Lower bounds from smaller clusters, for a biexciton with hole mass 20 and electron mass 1 in a plane

Four point charges move in a continuous plane, with H = Σ pᵢ²/2mᵢ + Σᵢ<ⱼ qᵢqⱼ/rᵢⱼ and ħ = 1. Particles 1 to 4 have charges +1, +1, −1, −1 and masses 20, 20, 1, 1. E is the bottom of the spectrum, at zero total momentum, with identical particles symmetric in space. Labels such as 13 name groups of particles. Bound E by splitting H.

Bounds are rounded outwards (lower ones down, upper ones up). Gaps, and percentages of them, come from the printed numbers.

If H is split into pieces, E is at least the sum of their ground energies. An attraction −g/r with kinetic energy νk²/2, where the momentum k is conjugate to the separation, has the ground energy −2g²/ν. An isolated pair has ν = 1/mᵢ + 1/mⱼ:
attracting pairs | g | ν | energy alone
13, 14, 23, 24 | 1 | 1.05 | −40/21

Drop the repulsions (12, 34) and divide each particle's kinetic energy equally among its attractions. Rounded down, the pairs get ν₁₃ = ν₁₄ = ν₂₃ = ν₂₄ = 0.525, so E ≥ −2[4 × 1/0.525] ≥ −15.239. Tuning the shares was found to gain under 1%.

At zero total momentum p₁ can be eliminated, and any combination Σcₙpₙ with cⱼ − cᵢ = 1 (and c₁ = 0) is conjugate to the separation of i and j. A semidefinite program picks
k₁₃ = 0.199p₂ + p₃ + 0.11p₄, ν₁₃ = 0.631
k₁₄ = 0.199p₂ + 0.11p₃ + p₄, ν₁₄ = 0.631
k₂₃ = −0.199p₂ + 0.801p₃ − 0.088p₄, ν₂₃ = 0.631
k₂₄ = −0.199p₂ − 0.088p₃ + 0.801p₄, ν₂₄ = 0.631
To three decimals, Σνk² is 0.1p₂² + 1.048p₃² + 1.048p₄² + 0.1p₂·p₃ + 0.1p₂·p₄ + 0.1p₃·p₄, and twice the kinetic energy is 0.1p₂² + 1.05p₃² + 1.05p₄² + 0.1p₂·p₃ + 0.1p₂·p₄ + 0.1p₃·p₄. Unrounded, the latter minus the former is positive semidefinite. So E ≥ −2[4 × 1/0.631] ≥ −12.679.

A triple can also keep part of a repulsion. Each takes a positive part of the kinetic form, which fixes its three ν (rounded here, with their shares of the isolated values; the rest of each is spent in triples that lack that pair). Its energy is at least inf (hφ)/φ for its Hamiltonian h and any φ > 0 (Barta). Here log φ is a polynomial of 255 terms in compactified distances, and Bernstein expansions verify the infimum. With optimized shares:
134 (and likewise 234): potential −0.4/r₁₃ − 0.4/r₁₄ + 0.5/r₃₄, with ν₁₃ = 0.2702 (26%), ν₁₄ = 0.2702 (26%), ν₃₄ = 0.2140 (11%). Its pair 13 alone would have −1.184, and the triple is above −1.2037.
123 (and likewise 124): potential −0.6/r₁₃ − 0.6/r₂₃ + 0.5/r₁₂, with ν₁₃ = 0.6502 (62%), ν₂₃ = 0.6502 (62%), ν₁₂ = 0.0078 (7.8%). Its pair 13 alone would have −1.107, and the triple is above −1.6731.
So E ≥ −2 × 1.2037 − 2 × 1.6731 ≥ −5.754.

From above, 200 correlated Gaussians give E ≤ −4.558, in ball arithmetic. Relative to that energy:
pieces | E ≥ | gap | seconds
pairs, equal shares | −15.239 | 234% | –
pairs, mixed momenta | −12.679 | 178% | 0.02
triples | −5.754 | 26% | 92
Thus −5.754 ≤ E ≤ −4.558, from the row for triples. Triples close 85% of the gap that pairs leave.

The rest is uncertified. The triples' own trial energies add up to −5.694, so up to about 5.0% of their gap comes from bounding them, and the rest from the splitting. With the repulsions dropped, the best triples would give about −11.8. In the Gaussian state the repulsion is 2.05 (12) and 1.92 (34), or 49% of the pairs' gap of 8.121. Each triple's mean in that state exceeds its bound. The last column is the loss, relative to |E|, of the best splitting without that triple and its copies.
triple | mean | excess, over all copies | loss without it
134 (×2) | −0.7444 | 0.9186 | 29%
123 (×2) | −1.5348 | 0.2766 | 78%

The relaxations' optimal ⟨1/r⟩, beside the Gaussian state's:
pairs | coupling | pairs' optimum | triples' optimum | Gaussians
12 | +1 | dropped | 1.9 | 2.05
13, 14, 23, 24 | −1 | 6.34 | 3.6 | 3.27
34 | +1 | dropped | 1.0 | 1.92